Exact dimer ground states of a spin-(1, 1, ½, ½) chain with two dimers per cell

Each cell n ∈ ℤ has spins aₙ, bₙ, cₙ and dₙ of lengths 1, 1, ½ and ½ (ħ = 1), in that order. With Tₙ = aₙ + bₙ and Uₙ = cₙ + dₙ,

H = D + λV, D = Σₙ [0.5 Tₙ² + 0.5 Uₙ²], V = Σₙ [dₙ·Tₙ₊₁ + cₙ·Tₙ + dₙ·Uₙ₊₁ + aₙ₊₁·Uₙ].

Singlets on these dimers have energy 0. Bracket the range −λ₋ ≤ λ ≤ λ₊ in which no state is lower.

Bounds are rounded outwards (lower ones down, upper ones up), but values after ≈ are rounded to the nearest. Percentages come from the printed bounds.

If C is a spin, or a sum of spins, outside a dimer of total spin T, and has length at most ℓ, then −r T²/2 ≤ C·T ≤ ℓ T²/2, with r = 1 for ℓ = ½ and ℓ + 1 otherwise, the triplet being the worst case. H ≥ 0 as long as each dimer's term in D pays for its terms in λV.

For λ > 0, the terms of V, grouped by dimer, obey (dₙ₋₁ + cₙ)·Tₙ ≥ −2 Tₙ²/2 and (dₙ₋₁ + aₙ₊₁)·Uₙ ≥ −(5/2) Uₙ²/2, so λ₊ ≥ 2/5. H is also the sum of the translates of

0.5 T₂² + (1/3) U₁² + (1/6) U₂² + λ[d₁·T₂ + c₂·T₂ + d₁·U₂ + a₂·U₁],

which on c₁…d₂ first turns negative at |λ| = 0.5120 for total spin 0, 0.5096 for 1, 0.8950 for 2 and 2.6223 for 3 (and no sooner for any other), so λ₊ ≥ 0.509.

Any state with ⟨λV⟩ < 0 wins once |λ| > ⟨D⟩/|⟨V⟩|. Trial states that gained little or nothing are left out. As a product state that repeats every two cells, couple d₁ + b₂ (spin 3/2) with a₂ to total spin ½, pointing down, so that ⟨d₁·a₂⟩ = −5/6, ⟨a₂·b₂⟩ = −5/3, ⟨dᶻ₁⟩ = −5/18, ⟨bᶻ₂⟩ = −5/9 and ⟨aᶻ₂⟩ = 1/3; likewise d₂ + b₃ with a₃, pointing up; point c₂ up and c₁ down. Per cell this has ⟨D⟩ = 11/9 and ⟨V⟩ = −269/162, so λ₊ ≤ 198/269 ≈ 0.7361. The best state of a finite run, with singlets elsewhere, gives λ₊ ≤ 0.7002 on c₁…d₂ (total spin 1), 0.6306 on c₁…b₃ (1) and 0.6084 on c₁…d₃ (1). Matrix-product states of bond dimension χ give λ₊ ≤ 1.4463/2.5125 ≤ 0.5757 (χ = 4), 1.1627/2.1857 ≤ 0.532 (χ = 8) and 1.0350/1.9585 ≤ 0.5285 (χ = 16). The shares printed above for c₁…d₂ are rounded, so its optimized bound below is higher. Sharing each term among its copies in a cluster, equally or optimally, gives these lower bounds on λ₊:

best cluster tried of each length | equal shares | optimized | short of 0.5285 by | time
c₁…d₂ | 0.491 | 0.511 | 3.3% | 0.02 s
c₁…a₃ | 0.3779 | 0.513 | 2.9% | 0.04 s
c₁…b₃ | 0.502 | 0.518 | 2.0% | 0.1 s
b₁…b₃ | 0.502 | 0.518 | 2.0% | 1 s
c₁…d₃ | 0.4719 | 0.5230 | 1.0% | 3 s

So 0.523 ≤ λ₊ ≤ 0.5285. The lower bound comes from the row c₁…d₃, and the upper from the state with χ = 16, by separate certificates that are not printed.

For λ < 0, the terms of −V, grouped by dimer, obey −(dₙ₋₁ + cₙ)·Tₙ ≥ −Tₙ²/2 and −(dₙ₋₁ + aₙ₊₁)·Uₙ ≥ −(3/2) Uₙ²/2, so λ₋ ≥ 2/3. H is also the sum of the translates of

0.5 T₂² + 0.275 U₁² + 0.225 U₂² + λ[d₁·T₂ + c₂·T₂ + d₁·U₂ + a₂·U₁],

which on c₁…d₂ first turns negative at |λ| = 0.8299 for total spin 1, 0.8115 for 2, 0.9009 for 3 and 1.1429 for 4 (and no sooner for any other), so λ₋ ≥ 0.811.

As a product state that repeats every cell, couple c₁ + a₂ (spin 3/2) with b₂ to total spin ½, pointing up, so that ⟨c₁·b₂⟩ = −5/6, ⟨a₂·b₂⟩ = −5/3, ⟨cᶻ₁⟩ = 5/18, ⟨aᶻ₂⟩ = 5/9 and ⟨bᶻ₂⟩ = −1/3; point d₁ up. Per cell this has ⟨D⟩ = 11/9 and ⟨V⟩ = 217/162, so λ₋ ≤ 198/217 ≈ 0.9124. Matrix-product states give λ₋ ≤ 1.8463/2.0823 ≤ 0.8867 (χ = 4), 1.2807/1.5310 ≤ 0.8366 (χ = 8) and 1.2668/1.5175 ≤ 0.8348 (χ = 16). The shares printed above for c₁…d₂ are rounded, so its optimized bound below is higher. Clusters give these lower bounds on λ₋:

best cluster tried of each length | equal shares | optimized | short of 0.8348 by | time
c₁…d₂ | 0.792 | 0.813 | 2.6% | 0.03 s
d₁…b₃ | 0.781 | 0.814 | 2.5% | 0.05 s
d₁…c₃ | 0.763 | 0.819 | 1.9% | 0.1 s
d₁…d₃ | 0.558 | 0.822 | 1.5% | 0.5 s
c₁…d₃ | 0.728 | 0.8263 | 1.0% | 3 s

So 0.8263 ≤ λ₋ ≤ 0.8348. The lower bound comes from the row c₁…d₃, and the upper from the state with χ = 16, by separate certificates that are not printed.